Ising model on the stuffed honeycomb lattice, with J₁, J₁′, W and h

The infinite stuffed honeycomb lattice consists of the integer points (x, y), of type A where x − y is divisible by 3 and B elsewhere, with metric R² = x² + xy + y². Each site has a spin σ = ±1, and H = Σ J σᵢσⱼ + Σ W σᵢσⱼσₖ − Σ h σᵢ, counting each pair once, with couplings labelled by symmetry class. W acts on every image of the triangle (−1,0), (0,0), (0,1) (2 per site).

class | R² | example | pairs per site
1 | 1 | (0,0) to (1,0), A–B | 2
1′ | 1 | (1,0) to (0,1), B–B | 1

Bound the ground-state energy per site, E₀, for (J₁, J₁′, W, h) = (20, 22, 3, 121), (−4, 3, 2, 5) and (−20, 18, 7, 13).

With spatial averages M = ⟨σ⟩, C = ⟨σᵢσⱼ⟩ and T = ⟨σᵢσⱼσₖ⟩, the energy per site is E = 2J₁C₁ + J₁′C₁′ + 2WT − (1/3)hM_A − (2/3)hM_B. An inequality that holds in every state of a small cluster can be averaged over all the cluster's symmetry images. That makes it a linear constraint on these moments in any configuration, periodic or not. Below, a, b, c, … are the values on a cluster's sites, in order, and brackets give the classes of their pairs. Each step adds a constraint that the last optimum violates, and minimizes E again. The steps were picked from a wider search, with the final certificate known.

For (20, 22, 3, 121), E = −(121/3)M_A − (242/3)M_B + 40C₁ + 22C₁′ + 6T. Term by term, E ≥ −189 at the moments (M_A, M_B, C₁, C₁′, T) = (1, 1, −1, −1, −1).
On the pair a (0,0), b (1,0) [types AB; in class 1], L₁ = ⟨(1−a)(1−b)⟩ = 1 − M_A − M_B + C₁ ≥ 0. It was −2 at the last optimum; now linear programming gives E ≥ −109 at (1, 1, 1, −1, −1).
On (1,0), (0,1) [types BB; in class 1′], L₂ = ⟨(1−a)(1−b)⟩ = 1 − 2M_B + C₁′ ≥ 0. It was −2; now E ≥ −205/3 at (1, 0, 0, −1, −1).
On the centred triangle a (1,−1), b (−1,0), c (0,0), d (0,1) [types BBAB], add these lines, whose means follow the arrows:
  −c → −M_A
  abc + acd + bcd → 3T
Over 2⁴ states the least sum is −2, so L₃ = 2 − M_A + 3T ≥ 0. It was −2; now E ≥ −66 at (0, 0, −1, −1, −2/3).
On (0,0), (1,0), (0,1) [types ABB; ab, ac in class 1; bc in 1′], ⟨(a+b+c)²⟩ = 3 + 4C₁ + 2C₁′ ≥ 1, as the sum is odd, so L₄ = 1 + 2C₁ + C₁′ ≥ 0. It was −2; now E ≥ −193/3 at (1, 0, 0, −1, −1/3).
The certificate is E + 193/3 = (115/3)L₁ + (127/6)L₂ + 2L₃ + (5/6)L₄, in which no term is negative. From above, a search of periodic cells suggests σ = −1 on type A and σ = +1 on type B. Per cell 6 of 6 and 0 of 3 pairs are antiparallel, and the moments are (−1, 1, −1, 1, −1), so E₀ = −193/3.
Relative to the ordering energy (a uniformly random configuration’s energy minus this one’s), 193/3, the gap went 194%, 69%, 6.2%, 2.6%, 0, and dropping one constraint reopens it to 119% (L₁), 66% (L₂), 6.2% (L₃) or 2.6% (L₄).

For (−4, 3, 2, 5), E = −(5/3)M_A − (10/3)M_B − 8C₁ + 3C₁′ + 4T. With L₁ to L₄, E ≥ −14 at (1, 0, 1, −1, −1/3).
On the sites of L₁, L₅ = ⟨(1−a)(1+b)⟩ = 1 − M_A + M_B − C₁ ≥ 0. It was −1; now E ≥ −41/3 at (0, 0, 1, −1, −2/3).
On the sites of L₄, (b+c−a)² ≥ 1 gives L₆ = 1 − 2C₁ + C₁′ ≥ 0. It was −2; now E ≥ −34/3 at (1, 1, 1, 1, −1/3).
On (−1,0), (0,0), (0,1) [types BAB], add:
  −(a + c) → −2M_B
  −(ab + bc) → −2C₁
  2abc → 2T
Over 2³ states the least sum is −2, so L₇ = 1 − M_B − C₁ + T ≥ 0. It was −4/3; now E ≥ −70/9 at (1, 1/3, 1/3, −1/3, −1/3).
On a (1,−1), b (0,0), c (1,0), d (2,0), e (0,1) [types BABBB], add:
  −6b → −6M_A
  −(a + e) − 2d → −4M_B
  −(ab + be) − 2bc → −4C₁
  2(ac + cd + ce) → 6C₁′
  2(ad + de) − 4ae → 0, in a further class 2, with R² = 3
  6abe → 6T
Over 2⁵ states the least sum is −10, so L₈ = 5 − 3M_A − 2M_B − 2C₁ + 3C₁′ + 3T ≥ 0. It was −4/3; now E ≥ −22/3 at (1, 1/2, 1/2, 0, 0).
The certificate is E + 22/3 = (1/3)L₅ + 2L₆ + 3L₇ + (1/3)L₈ + (1/3)(1 − M_A). Take σ = −1 only at (0,1), (2,1), with periods (2,2), (−2,4) (12-site 2×2 cell). Per cell 6 of 24 and 6 of 12 pairs are antiparallel, which matches the optimum, so E₀ = −22/3.
Relative to the ordering energy, 22/3, the gap went 91%, 86%, 55%, 6.1%, 0, and dropping one constraint reopens it to 2.0% (L₅), 50% (L₆), 55% (L₇) or 6.1% (L₈). For general couplings the multipliers are (18W − 3J₁ − 3J₁′ − 7h)/12 on L₅, (J₁′ + h − 3J₁ − 6W)/4 on L₆, (2W + h − 3J₁ − 3J₁′)/4 on L₇, (3J₁ + 3J₁′ + 6W − h)/12 on L₈ and (7h − 3J₁ − 3J₁′ − 18W)/6 on (1 − M_A). Varying h alone, the proof holds for 33/7 ≤ h ≤ 39/7.

For (−20, 18, 7, 13), E = −(13/3)M_A − (26/3)M_B − 40C₁ + 18C₁′ + 14T. With L₁ to L₈, E ≥ −631/21 at (5/7, 1/7, 3/7, −1/7, −3/7).
On a cluster of 8 sites, optimized weights (not listed), checked on all 2⁸ states, give L₉ = 17 − 6M_A + 3M_B − 23C₁ + 12C₁′ + 9T ≥ 0. It was −16/7; now E ≥ −791/27 at (5/9, 1/3, 1/3, −1/3, −1/3).
The certificate is E + 791/27 = (65/54)L₂ + (469/54)L₆ + (70/9)L₇ + (5/27)L₈ + (17/27)L₉. Take σ = −1 only at (1,−1), (−1,0), (0,0), (3,0), (4,0), (0,1), (2,1), (0,5), with periods (3,3), (−3,6) (27-site 3×3 cell). Per cell 18 of 54 and 18 of 27 pairs are antiparallel, which matches the optimum, so E₀ = −791/27.
Relative to the ordering energy, 791/27, the gap went 2.6%, 0, and dropping one constraint reopens it to 1.3% (L₂), 36% (L₆), 38% (L₇), 0.23% (L₈) or 2.6% (L₉). The simpler choice of σ = −1 only at (0,1), (2,1), with periods (2,2), (−2,4) (12-site 2×2 cell) has moments (1, 1/2, 1/2, 0, 0), so the certificate's nonzero term is L₉ = 1, and it lies (17/27)·1 = 17/27 above the lower bound.

The searches whose results were kept took 0.5 s.